Both sides of a second-order energy for a quadratic potential in three dimensions

(a) A particle in three dimensions has H = −∇² + V with V = 4r² (ħ²/2m = 1). E₀ is its lowest energy with angular momentum ℓ = 3. Writing ψ = r³Yf(r), with Y a spherical harmonic, makes f a radial function in 9 dimensions, with ∇²f = f″ + 8f′/r and weight r⁸. Adding εO to V, with O = 1/r² and small ε > 0, changes E₀ by ε⟨O⟩ − ε²χ to second order. Enclose χ.
(b) E₀ is its lowest energy with angular momentum ℓ = 5. Writing ψ = r⁵Yf(r), with Y a spherical harmonic, makes f a radial function in 13 dimensions, with ∇²f = f″ + 12f′/r and weight r¹². The rest is as in (a).
(c) E₀ is its lowest energy with angular momentum ℓ = 6. Writing ψ = r⁶Yf(r), with Y a spherical harmonic, makes f a radial function in 15 dimensions, with ∇²f = f″ + 14f′/r and weight r¹⁴. The rest is as in (a).

Bounds are rounded outwards (lower ones down, upper ones up). Percentages come from the rounded numbers as printed.

(a) This is the harmonic problem, with the state φ = e^(−r²) and a gap Δ = 8 above it in its sector. Averaging over the normalized φ², ⟨rⁿ⁺²⟩/⟨rⁿ⟩ = (n + 9)/4, so ⟨1/r⁴⟩ = 16/35 and ⟨1/r²⟩ = 4/7. Then Q = O − ⟨O⟩ = 1/r² − 4/7 has the variance ⟨16/49 − 8/(7r²) + 1/r⁴⟩ = 16/49 − 32/49 + 16/35 = 32/245, and χ = (Qφ, (H − E₀)⁻¹Qφ) ≤ ⟨Q²⟩/Δ = 4/245 < 0.0164.

For any g let J = 2⟨gQ⟩ − ⟨g′²⟩, with g′ = dg/dr, and Rφ = Qφ − (H − E₀)gφ. Then ⟨R⟩ = 0 and χ − J = (Rφ, (H − E₀)⁻¹Rφ), so J ≤ χ ≤ J + ⟨R²⟩/Δ.

Take g = −r²/30, so that R = 4r²/15 − 41/35 + 1/r². With ⟨r²⟩ = 9/4 and ⟨r⁴⟩ = 99/16 as well,
  ⟨gQ⟩ = ⟨2r²/105 − 1/30⟩ = 3/70 − 1/30 = 1/105
  ⟨g′²⟩ = ⟨r²/225⟩ = 1/100
  ⟨R²⟩ = ⟨16r⁴/225 − 328r²/525 + 7003/3675 − 82/(35r²) + 1/r⁴⟩ = 11/25 − 246/175 + 7003/3675 − 328/245 + 16/35 = 214/3675
so χ ≥ 2/105 − 1/100 = 19/2100 > 0.0090 and χ ≤ 19/2100 + 107/14700 = 4/245 < 0.0164.

Take g = 3/(80r²) − r²/40, so that R = r²/5 − 143/140 + 13/(10r²) − 3/(8r⁴). With ⟨1/r⁸⟩ = 256/105 and ⟨1/r⁶⟩ = 64/105 as well,
  ⟨gQ⟩ = ⟨r²/70 − 1/40 − 3/(140r²) + 3/(80r⁴)⟩ = 9/280 − 1/40 − 3/245 + 3/175 = 59/4900
  ⟨g′²⟩ = ⟨r²/400 + 3/(400r²) + 9/(1600r⁶)⟩ = 9/1600 + 3/700 + 3/875 = 747/56000
  ⟨R²⟩ = ⟨r⁴/25 − 143r²/350 + 30641/19600 − 491/(175r²) + 6877/(2800r⁴) − 39/(40r⁶) + 9/(64r⁸)⟩ = 99/400 − 1287/1400 + 30641/19600 − 1964/1225 + 6877/6125 − 104/175 + 12/35 = 7821/49000
so χ ≥ 59/2450 − 747/56000 = 4211/392000 > 0.0107 and χ ≤ 4211/392000 + 7821/392000 = 188/6125 < 0.0307.

So 0.0107 ≤ χ ≤ 0.0164, a gap of 49% of χ itself. Numerically (uncertified) χ ≈ 0.01166. On the same scale the lower bounds 0.0090 and 0.0107 miss it by 23% and 8.2%, and the upper bounds 0.0164, 0.0164 and 0.0307 by 41%, 41% and 163%.

(b) This is the harmonic problem, with the state φ = e^(−r²) and a gap Δ = 8 above it in its sector. Averaging over the normalized φ², ⟨rⁿ⁺²⟩/⟨rⁿ⟩ = (n + 13)/4, so ⟨1/r⁴⟩ = 16/99 and ⟨1/r²⟩ = 4/11. Then Q = O − ⟨O⟩ = 1/r² − 4/11 has the variance ⟨16/121 − 8/(11r²) + 1/r⁴⟩ = 16/121 − 32/121 + 16/99 = 32/1089, and χ = (Qφ, (H − E₀)⁻¹Qφ) ≤ ⟨Q²⟩/Δ = 4/1089 < 0.00368.

Take g = −r²/60, so that R = 2r²/15 − 263/330 + 1/r². With ⟨r²⟩ = 13/4 and ⟨r⁴⟩ = 195/16 as well,
  ⟨gQ⟩ = ⟨r²/165 − 1/60⟩ = 13/660 − 1/60 = 1/330
  ⟨g′²⟩ = ⟨r²/900⟩ = 13/3600
  ⟨R²⟩ = ⟨4r⁴/225 − 526r²/2475 + 98209/108900 − 263/(165r²) + 1/r⁴⟩ = 13/60 − 3419/4950 + 98209/108900 − 1052/1815 + 16/99 = 533/54450
so χ ≥ 1/165 − 13/3600 = 97/39600 > 0.00244 and χ ≤ 97/39600 + 533/435600 = 4/1089 < 0.00368.

So 0.00244 ≤ χ ≤ 0.00368, a gap of 41% of χ itself. Numerically (uncertified) χ ≈ 0.003005. On the same scale the lower bound misses it by 19%, and the upper bounds 0.00368 and 0.00368 by 22% and 22%.

(c) This is the harmonic problem, with the state φ = e^(−r²) and a gap Δ = 8 above it in its sector. Averaging over the normalized φ², ⟨rⁿ⁺²⟩/⟨rⁿ⟩ = (n + 15)/4, so ⟨1/r⁴⟩ = 16/143 and ⟨1/r²⟩ = 4/13. Then Q = O − ⟨O⟩ = 1/r² − 4/13 has the variance ⟨16/169 − 8/(13r²) + 1/r⁴⟩ = 16/169 − 32/169 + 16/143 = 32/1859, and χ = (Qφ, (H − E₀)⁻¹Qφ) ≤ ⟨Q²⟩/Δ = 4/1859 < 0.00216.

Take g = −r²/75, so that R = 8r²/75 − 46/65 + 1/r². With ⟨r²⟩ = 15/4 and ⟨r⁴⟩ = 255/16 as well,
  ⟨gQ⟩ = ⟨4r²/975 − 1/75⟩ = 1/65 − 1/75 = 2/975
  ⟨g′²⟩ = ⟨4r²/5625⟩ = 1/375
  ⟨R²⟩ = ⟨64r⁴/5625 − 736r²/4875 + 9052/12675 − 92/(65r²) + 1/r⁴⟩ = 68/375 − 184/325 + 9052/12675 − 368/845 + 16/143 = 3992/697125
so χ ≥ 4/975 − 1/375 = 7/4875 > 0.00143 and χ ≤ 7/4875 + 499/697125 = 4/1859 < 0.00216.

So 0.00143 ≤ χ ≤ 0.00216, a gap of 40% of χ itself. Numerically (uncertified) χ ≈ 0.001821. On the same scale the lower bound misses it by 21%, and the upper bounds 0.00216 and 0.00216 by 19% and 19%.